Heat-bath dynamics of the paths of a 3-state Markov chain

A doubly infinite sequence of the letters a, b, c is a stationary Markov chain, whose transition matrix is [[3,0,1], [3,0,1], [1,2,1]]/4. At rate 1 each site is redrawn given all the others. Bound the generator's gap Δ in equilibrium.

All bounds are rounded outwards (lower ones down, upper ones up). The percentage width comes from the printed bounds, as does the percentage after “at least”, which is rounded down.

Minus the generator is H = Σhᵢ, with projectors hᵢ = 1 − (conditional average over site i). In each context, with a dot for that site, the odds of a:b:c are
9:0:1 in a·a b·a
3:0:1 in a·c b·c
3:6:1 in c·a
1:2:1 in c·c
Elsewhere its value is forced.
The moves connect all fillings of 2 or more sites, so only constants are invariant.

Path coupling gives Δ ≥ κ if a one-site difference between two copies always heals faster, by κ, than it spreads. The same update rule extends to forbidden configurations, so the copies may pass through those. The difference heals at rate 1, and spreads at the total variation by which it shifts a neighbour's law. When the site beyond is a, b, c, that is:
difference | left | right | worst total
a/b | 9/10, 9/10, 9/10 | 0, 0, 0 | 9/10
a/c | 3/20, 3/20, 3/20 | 3/5, 0, 1/2 | 3/4
b/c | 3/4, 3/4, 3/4 | 3/5, 0, 1/2 | 27/20
So κ = 1 − 27/20 = −7/20, which fails.

H² is H plus anticommutators, and only nearby ones can be negative. They obey {hᵢ,hⱼ} ≥ −c(hᵢ + hⱼ), with c the largest canonical correlation below 1 between the two sites, given the rest. The leading cases, one for each nonzero value:
context | joint weights | c²
a··a | [[27,0,3], [0,0,0], [3,6,1]] | 27/50
a··c | [[9,0,3], [0,0,0], [1,2,1]] | 9/20
So c ≤ 0.735: H² ≥ (1 − 2c)H has coefficient −0.47 and fails.

The transfer matrix on a, b, c is [[3,0,1], [3,0,1], [1,2,1]]/4. From x²(x − 1) = 0 its top eigenvalue is 1, with left vector (5, 1, 2) and right (1, 1, 1). So P(aa) = 15/32, P(ac) = 5/32, P(ba) = 3/32, P(bc) = 1/32, P(ca) = 1/16, P(cb) = 1/8, P(cc) = 1/16.

Upper bounds. A test function Σₓe^(ikx)uₓ gives Δ ≤ f/S, its Dirichlet form over its variance, per site. Below, [w] is 1 where the string w occurs and 0 elsewhere. For u = [a] at k = 0, f sums probability × rate × |change|² over one direction of each move that contributes: (b→a)a 3/32 × 3/10 × 1; (b→a)c 1/32 × 1/4 × 1; a(c→a)a 5/128 × 9/10 × 1; a(c→a)c 5/128 × 3/4 × 1; b(c→a)a 1/128 × 9/10 × 1; b(c→a)c 1/128 × 3/4 × 1; c(c→a)a 1/64 × 3/10 × 1; c(c→a)c 1/64 × 1/4 × 1. S is the Fourier sum of the covariances at all distances, and both come from unrounded values. The best few distinct bounds from each length of string, with k the best multiple of π/2 or π/3 for each u:
u | mean | covariance at distance 0, 1, … | k | S | f | Δ ≤
[a] | 5/8 | 15/64, 5/64, 0 | 0 | 25/64 | 39/320 | 39/125
[a] − [b] | 1/2 | 1/2, 1/8, 0 | 0 | 3/4 | 79/320 | 79/240
[a] − [c] | 3/8 | 47/64, 11/64, 0 | 0 | 69/64 | 127/320 | 127/345
[b] − [c] | −1/8 | 23/64, −7/64, 0 | π | 37/64 | 61/320 | 61/185
[aa] | 15/32 | 255/1024, 135/1024, 45/1024 | 0 | 615/1024 | 537/2560 | 0.350
[cb] | 1/8 | 7/64, −1/64, 0 | π | 9/64 | 17/320 | 17/45
[aaa] | 45/128 | 0.228, 0.140, 0.0742 | 0 | 0.706 | 729/2560 | 0.404
[cba] | 3/32 | 87/1024, −9/1024, −9/1024 | π/2 | 105/1024 | 129/2560 | 86/175
Optimizing u on 2, 3, 4, 5, 6 sites (4, 10, 24, 58, 140 parameters, 0.1 s) gives Δ ≤ 0.301, 0.28910, 0.288889, 0.288884, 0.288884.

Lower bounds. Let εₘ be the least nonzero level of m consecutive terms with the worst fixed boundary. Terms more than 1 apart commute, so their products are ≥ 0, and ‖h‖ ≤ 1. Squaring the block and adding its translates, as Knabe did, then gives Δ ≥ (mεₘ − 1)/(m − 1). Gosset and Mozgunov's weights j(m + 1 − j) on the terms give (28/27)(ε₆ − 3/28) at m = 6. A semidefinite program also finds a γ for which H² − γH splits into positive m-term pieces and positive distant products, so Δ ≥ γ.
m | largest matrix | εₘ ≥ | that boundary | Knabe | Gosset–Mozgunov | unknowns in the program | γ | seconds
2 | 7 | 0.2651 | a…a | none | none | 10 | 0.194 | 0.04
3 | 17 | 0.2651 | a…a | none | none | 87 | 0.2802 | 0.06
4 | 41 | 0.2651 | a…a | 0.0201 | 0.0775 | 577 | 0.288814 | 0.2
5 | 99 | 0.2651 | a…a | 0.0813 | 0.133 | 3532 | 0.288882 | 11
6 | 239 | 0.2651 | a…a | 0.118 | 0.163 | – | not run | 0.2

So 0.288882 ≤ Δ ≤ 0.288884, a width of under 0.001% of the upper bound. The level ε₆ ≤ 0.2652, with ≈0, ≈0, ≈0, ≈0, 50, 50% of its energy on successive terms (averaged over its degenerate states), lies at least 8.1% below Δ: the ends put it inside the bulk gap.